A one-dimensional cluster A₃B₃ with contact forces

The real line holds three bosons A of mass 1 and three bosons B of mass 2. H = Σpᵢ²/2mᵢ + Σgᵢⱼδ(xᵢ − xⱼ) over 15 pairs (ħ = 1), where g(AA) = 1, g(AB) = −4 and g(BB) = −1. Is A₃B₃ stable, and where is the bottom E of its spectrum?

Decimal bounds, including those on the margin of stability, are rounded outwards (lower ones down, upper ones up). Percentages come from the printed bounds.

A pair of reduced mass μ has the cusp exp(−κ|x|), with κ = −μg: κ(AA) = −1 × 1/2 = −1/2, κ(AB) = 4 × 2/3 = 8/3 and κ(BB) = 1 × 1 = 1. So AB is bound at −½ × 8/3 × 4 = −16/3 and B₂ is bound at −½ × 1 × 1 = −1/2.

Hall–Post: the internal kinetic energy is the sum of the pairs' relative ones with weights (mᵢ + mⱼ)/9, and each weight divides that pair's energy. Dropping the AA repulsion leaves E ≥ −9 × (16/3)/(1/3) − 3 × (1/2)/(4/9) = −1179/8 = −147.3750.

Barta: E is at least the least Hψ/ψ of any positive ψ. The product ψ of the 15 cusps cancels every δ, and decays in each gap at the rate a = Σκ of the pairs spanning it. With vᵢ = −∂ᵢ ln ψ/mᵢ, the ten orderings up to reflection have
ordering | a | v | Hψ/ψ = −Σ½mv² | probability
AAABBB | 7, 15, 24, 18, 10 | −7, −8, −9, 3, 4, 5 | −147 | 0.0380
AABABB | 7, 15, 43/3, 18, 10 | −7, −8, 1/3, −11/3, 4, 5 | −313/3 | 0.0636
AABBAB | 7, 15, 43/3, 35/3, 10 | −7, −8, 1/3, 4/3, 5/3, 5 | −763/9 | 0.0981
AABBBA | 7, 15, 43/3, 35/3, 7 | −7, −8, 1/3, 4/3, 7/3, 7 | −265/3 | 0.1402
ABAABB | 7, 35/3, 43/3, 18, 10 | −7, −7/3, −8/3, −11/3, 4, 5 | −731/9 | 0.0818
ABABAB | 7, 35/3, 43/3, 35/3, 10 | −7, −7/3, −8/3, 4/3, 5/3, 5 | −185/3 | 0.1262
ABABBA | 7, 35/3, 43/3, 35/3, 7 | −7, −7/3, −8/3, 4/3, 7/3, 7 | −587/9 | 0.1803
ABBAAB | 7, 35/3, 43/3, 35/3, 10 | −7, −7/3, −4/3, 8/3, 5/3, 5 | −185/3 | 0.1262
BAAABB | 10, 35/3, 43/3, 18, 10 | −5, −5/3, −8/3, −11/3, 4, 5 | −233/3 | 0.0573
BAABAB | 10, 35/3, 43/3, 35/3, 10 | −5, −5/3, −8/3, 4/3, 5/3, 5 | −523/9 | 0.0883
The least value, in AAABBB, proves E ≥ −147. The probabilities go as 1/Πa, and averaging with their unrounded values gives E ≤ −76.4726.

The v need not be a gradient. Squaring ∂ᵢ + mᵢvᵢ proves E ≥ −max Σ½mv² whenever the separation speeds of two neighbours, before and after their exchange, add up to at least −2g: −2 for AA, 8 for AB and 2 for BB. The optimum rounds to this, with v reversed and negated in mirror images.
ordering | v | Σ½mv²
AAABBB | −4.81, −5.81, −6.81, 1.9, 2.9, 3.9 | 78.86415
AABABB | −5.88, −6.88, −1.06, −1.77, 3.67, 4.67 | 78.92225
AABBAB | −6.17, −7.17, −0.61, 0.39, 2.95, 5.42 | 78.99075
AABBBA | −6.24, −7.24, −0.01, 0.99, 1.99, 7.52 | 78.8931
ABAABB | −6.86, −3.53, −1.35, −2.35, 3.9, 4.9 | 78.8832
ABABAB | −7.3, −3.49, −2.05, 1.01, 2.76, 5.77 | 79.04815
ABABBA | −7.45, −3.15, −2.38, 1.62, 2.62, 7.61 | 78.9508
ABBAAB | −7.33, −2.85, −1.85, 3.09, 2.09, 5.79 | 78.89165
BAAABB | −5.71, −1.04, −2.04, −3.04, 3.89, 4.89 | 78.8907
BAABAB | −5.95, −1.76, −2.76, 1.24, 2.31, 5.83 | 78.95465
In AABBBA, for instance, AA has 2 × (−1) = −2, AB has 7.23 + 0.77 = 8 with ABABBA, BB has 2 × 1 = 2 and BA has 5.53 + 2.47 = 8 with AABBAB. Hence E ≥ −79.04815.

For an upper bound, let the rate in a gap depend freely on the two groups that it separates: a = 7 for A–A₂B₃, 10.6 for B–A₃B₂, 14.1 for A₂–AB₃, 12.7 for AB–A₂B₂, 17.6 for B₂–A₃B, 21.2 for A₃–B₃ and 15.1 for A₂B–AB₂.
ordering | probability, rounded to sum to 1 | v | Σ½mv² | contacts Σga
AAABBB | 0.0529 | −7, −7.1, −7.1, 1.8, 3.5, 5.3 | 118.5 | 7 + 14.1 − 84.8 − 17.6 − 10.6 = −91.9
AABABB | 0.0743 | −7, −7.1, −0.5, −2.5, 3.5, 5.3 | 93.42 | 7 − 56.4 − 60.4 − 70.4 − 10.6 = −190.8
AABBAB | 0.1029 | −7, −7.1, −0.5, 1.2, 2.1, 5.3 | 81.69 | 7 − 56.4 − 15.1 − 50.8 − 42.4 = −157.7
AABBBA | 0.1559 | −7, −7.1, −0.5, 1.2, 2.85, 7 | 84.02 | 7 − 56.4 − 15.1 − 12.7 − 28 = −105.2
ABAABB | 0.0825 | −7, −2.85, −2.4, −2.5, 3.5, 5.3 | 78.97 | −28 − 50.8 + 15.1 − 70.4 − 10.6 = −144.7
ABABAB | 0.1143 | −7, −2.85, −2.4, 1.2, 2.1, 5.3 | 67.24 | −28 − 50.8 − 60.4 − 50.8 − 42.4 = −232.4
ABABBA | 0.1730 | −7, −2.85, −2.4, 1.2, 2.85, 7 | 69.57 | −28 − 50.8 − 60.4 − 12.7 − 28 = −179.9
ABBAAB | 0.1143 | −7, −2.85, −1.2, 2.4, 2.1, 5.3 | 67.24 | −28 − 12.7 − 60.4 + 12.7 − 42.4 = −130.8
BAAABB | 0.0544 | −5.3, −2.1, −2.4, −2.5, 3.5, 5.3 | 76.64 | −42.4 + 12.7 + 15.1 − 70.4 − 10.6 = −95.6
BAABAB | 0.0755 | −5.3, −2.1, −2.4, 1.2, 2.1, 5.3 | 64.91 | −42.4 + 12.7 − 60.4 − 50.8 − 42.4 = −183.3
The unrounded entries give E ≤ −77.5733, and sums of 3, 8 and 24 such functions, which lack in–out correlation between identical particles, give −77.6373, −77.8292 and −77.8847 (1.3 s).

Against E ≤ −77.8847, relative gaps are 89% for Hall–Post, 89% for Barta and 1.3% for the unrounded v, whose bound is −78.9323 (40 ms). Dropping the AA repulsion lowers that to −87.904. Uncertified, the optimum's multipliers (and the trial state) give probability 0.157 (0.171) to ABABBA, 0.160 (0.152) to AABBBA and 0.101 (0.113) to ABBAAB, the trial state's three likeliest orderings, while ⟨δ⟩ is 2.77 (2.86) for AA, 4.26 (4.20) for AB and 4.26 (4.39) for BB.

The same bound on the fragments gives thresholds of at least −52.9429 for A + A₂B₃, at least −40.3951 for B + A₃B₂, at least −33.0949 for AB + A₂B₂, at least −26.6129 for A₂ + AB₃, at least −23.9429 for A₂B + AB₂, at least −13.9274 for B₂ + A₃B and −2 for A₃ + B₃. So A₃B₃ is stable, by at least 24.9418, or about 32% of |E|.